A quantum dot of 23 unit cubes in three layers

Layer 1:
· · · ·
A B C D
E F G ·

Layer 2:
· H I ·
J K L M
N O P ·

Layer 3:
· Q R S
· T U ·
· V W ·

Layers are stacked along z, with x to the right and y up the page. Bound the lowest eigenvalue λ of the continuum −∇² in the union of A to W, with ψ = 0 on its surface. Then bound the probabilities of some well-occupied cubes.

Bounds, including those on probabilities, are rounded outwards (lower ones down, upper ones up). Gaps and the probabilities' ranges come from the printed bounds.

Enlarging the dot lowers λ, so the enclosing 4×3×3 box gives λ ≥ π²(1/16 + 1/9 + 1/9) ≥ 2.810. The ball of the same volume 23, with a radius just under 1.7642, lies lower too (Faber–Krahn), so λ ≥ π²/1.7642² ≥ 3.171. Along a wall-to-wall chord of length ℓ, the kinetic energy is at least π²/ℓ² per unit probability. Summed over the axis-parallel chords through a point, 1/ℓ² is 1/16 + 1/9 + 1/9 = 41/144 in K and L; 1/9 + 1/9 + 1/9 = 1/3 in O and P; 1/16 + 1/9 + 1/4 = 61/144 in B and C; 1/9 + 1/9 + 1/4 = 17/36 in F, G, Q, R, T, U, V and W; 1/16 + 1/4 + 1/4 = 9/16 in A and J; 1/9 + 1/4 + 1/4 = 11/18 in E, H, I and N; and no less in D, M and S. So λ ≥ 41π²/144 ≥ 2.810.

A plane section, which costs at least its own lowest level (certified separately), can replace two of the chords. Each cube then pays for its section and for the chord normal to it.

normal | sections and their lower bounds | a cheapest cube | λ ≥
x | BFHKOQTV, CGILPRUW 2.72; AEJN 4.93; DM 12.33; S 19.73 | B: 2.72 + π²/16 | 3.33
y | ABCDJKLMTU 2.28; EFGNOPVW 2.72; HIQRS 4.69 | K: 2.28 + π²/9 | 3.37
z | HIJKLMNOP 2.57; QRSTUVW 3.47; ABCDEFG 3.49 | K: 2.57 + π²/9 | 3.66

The inscribed 3×2×2 box ABCEFGJKLNOP gives λ ≤ 11π²/18 ≤ 6.032. A better trial state mixes the normalized ground states of four boxes, each extended by zero: u₁ on ABCEFGJKLNOP (3×2×2, level 6.032), u₂ on BCFGKLOPTUVW (2×2×3, level 6.032), u₃ on HIKLOPQRTUVW (2×3×2, level 6.032) and u₄ on ABCDJKLM (4×1×2, level 12.96). Where they overlap, (∫uᵢuⱼ, ∫∇uᵢ·∇uⱼ) is (0.656, 3.06) for u₁u₂ and u₂u₃; (0.208, −0.0572) for u₁u₃; (0.534, 2.97) for u₁u₄; (0.412, 1.73) for u₂u₄; (0.193, −0.145) for u₃u₄. These are rounded to the safe side, and ψ = 9u₁ + 3u₂ + 10u₃ + u₄ has ∫ψ² ≥ 319.168 and ∫|∇ψ|² ≤ 1558.524, so λ ≤ 4.884.

Hersch's method gives each shared face its own number p, and adds p∫ψ² over that face to the energy on one side and −p∫ψ² on the other, which changes nothing in total. Each cube then separates into intervals with these Robin coefficients at their ends (∞ at walls), and λ is at least the lowest cube's level. The table gives each interval's two coefficients and its ground state, with rounded constants and coordinates measured within the cube, and adds up the exact levels, each rounded down.

cube | x ends: ground state | y | z | level ≥
A | (∞, −0.9): sin(0.542x) | (0.2, ∞): sin(1.69(1−y)) | (∞, −0.6): sin(1.05z) | 0.29 + 2.85 + 1.10 = 4.24
B | (0.9, 0.3): cos(1.01x − 0.73) | (0.2, ∞): sin(1.69(1−y)) | (∞, −0.9): sin(0.542z) | 1.02 + 2.85 + 0.29 = 4.16
C | (−0.3, 2.3): sin(0.877(1−x) + 0.36) | (0.6, ∞): sin(1.88(1−y)) | (∞, −1): z | 0.76 + 3.53 = 4.29
D | (−2.3, ∞): sinh(2.25(1−x)) | (∞, ∞): sin(πy) | (∞, −1.2): sinh(0.790z) | −5.06 + 9.86 − 0.63 = 4.17
E | (∞, −0.7): sin(0.921x) | (∞, −0.2): sin(1.43y) | (∞, −0.5): sin(1.17z) | 0.84 + 2.05 + 1.35 = 4.24
F | (0.7, 0.2): cos(0.889x − 0.67) | (∞, −0.2): sin(1.43y) | (∞, −0.5): sin(1.17z) | 0.78 + 2.05 + 1.35 = 4.18
G | (−0.2, ∞): sin(1.43(1−x)) | (∞, −0.6): sin(1.05y) | (∞, −0.6): sin(1.05z) | 2.05 + 1.10 + 1.10 = 4.25
H | (∞, 0): sin(πx/2) | (−1.5, ∞): sinh(1.29(1−y)) | (∞, 0.6): sin(1.88z) | 2.46 − 1.66 + 3.53 = 4.33
I | (0, ∞): cos(πx/2) | (−1.5, ∞): sinh(1.29(1−y)) | (∞, 0.5): sin(1.84z) | 2.46 − 1.66 + 3.37 = 4.17
J | (∞, −1.7): sinh(1.55x) | (0.4, ∞): sin(1.79(1−y)) | (0.6, ∞): sin(1.88(1−z)) | −2.42 + 3.20 + 3.53 = 4.31
K | (1.7, 0.2): cos(1.15x − 0.98) | (0.3, 1.5): cos(1.16y − 0.25) | (0.9, 0.9): cos(1.25z − 0.62) | 1.31 + 1.35 + 1.55 = 4.21
L | (−0.2, 3.1): sin(1.06(1−x) + 0.33) | (0.6, 1.5): cos(1.29y − 0.43) | (1, 0.6): cos(1.18z − 0.70) | 1.11 + 1.67 + 1.38 = 4.16
M | (−3.1, ∞): sinh(3.09(1−x)) | (∞, ∞): sin(πy) | (1.2, ∞): sin(2.09(1−z)) | −9.54 + 9.86 + 4.37 = 4.69
N | (∞, −1.2): sinh(0.790x) | (∞, −0.4): sin(1.26y) | (0.5, ∞): sin(1.84(1−z)) | −0.63 + 1.59 + 3.37 = 4.33
O | (1.2, 0.2): cos(1.04x − 0.85) | (∞, −0.3): sin(1.35y) | (0.5, 1): cos(1.14z − 0.41) | 1.09 + 1.82 + 1.29 = 4.20
P | (−0.2, ∞): sin(1.43(1−x)) | (∞, −0.6): sin(1.05y) | (0.6, 0.6): cos(1.04z − 0.52) | 2.05 + 1.10 + 1.08 = 4.23
Q | (∞, 0): sin(πx/2) | (−0.7, ∞): sin(0.921(1−y)) | (−0.6, ∞): sin(1.05(1−z)) | 2.46 + 0.84 + 1.10 = 4.40
R | (0, 3.9): cos(1.26x) | (−0.5, ∞): sin(1.17(1−y)) | (−0.5, ∞): sin(1.17(1−z)) | 1.58 + 1.35 + 1.35 = 4.28
S | (−3.9, ∞): sinh(3.90(1−x)) | (∞, ∞): sin(πy) | (∞, ∞): sin(πz) | −15.19 + 9.86 + 9.86 = 4.53
T | (∞, 0.2): sin(1.69x) | (0.5, 0.7): cos(1.04y − 0.45) | (−0.9, ∞): sin(0.542(1−z)) | 2.85 + 1.08 + 0.29 = 4.22
U | (−0.2, ∞): sin(1.43(1−x)) | (0.6, 0.5): cos(1.00y − 0.54) | (−0.6, ∞): sin(1.05(1−z)) | 2.05 + 1.00 + 1.10 = 4.15
V | (∞, 0.2): sin(1.69x) | (∞, −0.5): sin(1.17y) | (−1, ∞): (1−z) | 2.85 + 1.35 = 4.20
W | (−0.2, ∞): sin(1.43(1−x)) | (∞, −0.6): sin(1.05y) | (−0.6, ∞): sin(1.05(1−z)) | 2.05 + 1.10 + 1.10 = 4.25

Hence λ ≥ 4.15, set by U, which beats the planes' 3.66. Subdividing tightens this. Each row below uses the optimal p on its grid for the lower bound, and Rayleigh–Ritz with piecewise triquadratic functions for the upper one. Graded parts grow as 1:3:5 from both ends.

parts per side | numbers p | functions | lower | upper | gap/upper | time
1 | 40 | 89 | 4.23 | 4.61 | 8.2% | 20 ms
2 equal | 436 | 1051 | 4.35 | 4.56 | 4.6% | 80 ms
4 equal | 3952 | 10007 | 4.445 | 4.537 | 2.0% | 1.6 s
4 graded | 3952 | 10007 | 4.465 | 4.532 | 1.5% | 1.4 s
6 graded | 13860 | 35699 | 4.493 | 4.528 | 0.77% | 19 s

Add a potential ±v where the ground state has probability P. As a trial state it gives λ(±v) ≤ λ ± vP, so with λ ≤ 4.528, Hersch's lower bounds on λ(+v) and λ(−v) confine P.

place | v | λ(+v) ≥ | λ(−v) ≥ | proved range of P | best trial state
K | 2 | 4.843 | 3.986 | 15.7% to 27.1% | 21.1%
L | 2 | 4.729 | 4.100 | 10.0% to 21.4% | 15.3%
O | 2 | 4.669 | 4.187 | 7.0% to 17.1% | 12.1%